Relaxation rate of a birth–death process with mate-limited reproduction

A count n = 0, 1, 2, … rises by one at rate b(n) = 40/(n + 1) + 0.5n²/(n + 5) (self-repressed production + mate-limited reproduction) and falls by one at rate d(n) = 6n (decay). Bound the generator's gap Δ, with no cut-off on n.

Bounds are rounded outwards (lower ones down, upper ones up), and the constant B in Hardy's inequality is rounded up. Percentages come from the printed bounds.

For any observable f, the differences f(n+1) − f(n) decay under a tridiagonal matrix whose row n is −d(n), a(n) = b(n) + d(n+1), −b(n+1). Constants drop out, so its lowest level is Δ. A positive trial vector with successive ratios v(n) gives Chen's Barta-type bound Δ ≥ inf κ(n), κ = a(n) − d(n)/v(n−1) − b(n+1)v(n).
With v = 1, κ = (11n⁴ + 154n³ + 820n² + 2187n + 3110)/[2(n + 5)(n + 6)(n + 1)(n + 2)], and runs 311/12, 349/28, 9.06, 7.67, 251/36, 6.57, …. Its infimum is the limit n → ∞, so Δ ≥ 11/2.
With v = 6/5, κ = (9n⁵ + 185n⁴ + 1306n³ + 4208n² + 8218n + 13140)/[10(n + 5)(n + 6)(n + 1)(n + 2)], and runs 21.9, 10.7, 8.94, 427/48, 169/18, 10.1, …. Its least value is at n = 3, so Δ ≥ 427/48.

From π(n+1)/π(n) = b(n)/d(n+1), the equilibrium π runs 0.0309, 0.2059, 0.3446, 0.2608, 0.1148, 0.0340, 0.0075, …, with median 2. Hardy's inequality gives Δ ≥ 1/(4B), where B is the largest product of a tail's probability and the resistance Σ1/(πb) between it and the median. From the unrounded π, the largest on each side are 0.23682 × 0.24179 for n ≤ 1 and 0.15777 × 0.57612 for n ≥ 4. So Δ ≥ 1/(4 × 0.0909) ≥ 2.75.

To force κ ≥ x, take p(n) = b(n+1)v(n) from the pivots p(n) = a(n) − x − b(n)d(n)/p(n−1):
n | b | d | a | p at x = 9.6, rounded down | at 9.8, up
0 | 40 | 0 | 46 | 36.4 | 36.2
1 | 241/12 | 6 | 385/12 | 19.1 | 19
2 | 286/21 | 12 | 664/21 | 13.4 | 13.3
3 | 10.5625 | 18 | 34.5625 | 10.7 | 10.5
4 | 80/9 | 24 | 350/9 | 9.35 | 8.78
5 | 95/12 | 30 | 527/12 | 8.91 | 7.07
6 | 566/77 | 36 | 3800/77 | – | 2.13
7 | 169/24 | 42 | 1321/24 | – | −93.6
As p(5) ≥ (6/5)b(6), continue with v = 6/5. Then κ(6 + j) − 9.6 ≥ (9j⁵ + 359j⁴ + 5338j³ + 35948j² + 104194j + 96144)/[10(j + 8)(j + 11)(j + 12)(j + 7)] ≥ 0, so Δ ≥ 9.6. The pivot −93.6 shows that a finite block has a level at or below 9.8, so Δ ≤ 9.8.

The same two tests, with x optimized:
pivots kept | tail v | Δ ≥ | Δ ≤ | width over the best upper bound | seconds
2 | 6/5 | 8.89 | 26.1 | 178% | 0.2
3 | 4/3 | 9.20 | 16.9 | 79% | 0.2
5 | 6/5 | 9.630 | 10.8 | 12% | 0.2
6 | 8/7 | 9.6832 | 10.03 | 3.6% | 0.2
8 | 10/9 | 9.68798 | 9.707 | 0.20% | 0.2
9 | 11/10 | 9.68821 | 9.6915 | 0.034% | 0.2
11 | 11/10 | 9.68825 | 9.68834 | <0.001% | 0.2

So 9.68825 ≤ Δ ≤ 9.68834, a width of under 0.001% of the upper bound. Hardy reaches 28% of that bound, and v = 6/5 reaches 92%. The test function n has ⟨b⟩/Var n ≈ 14.2/1.38, about 1.06 times that bound (uncertified).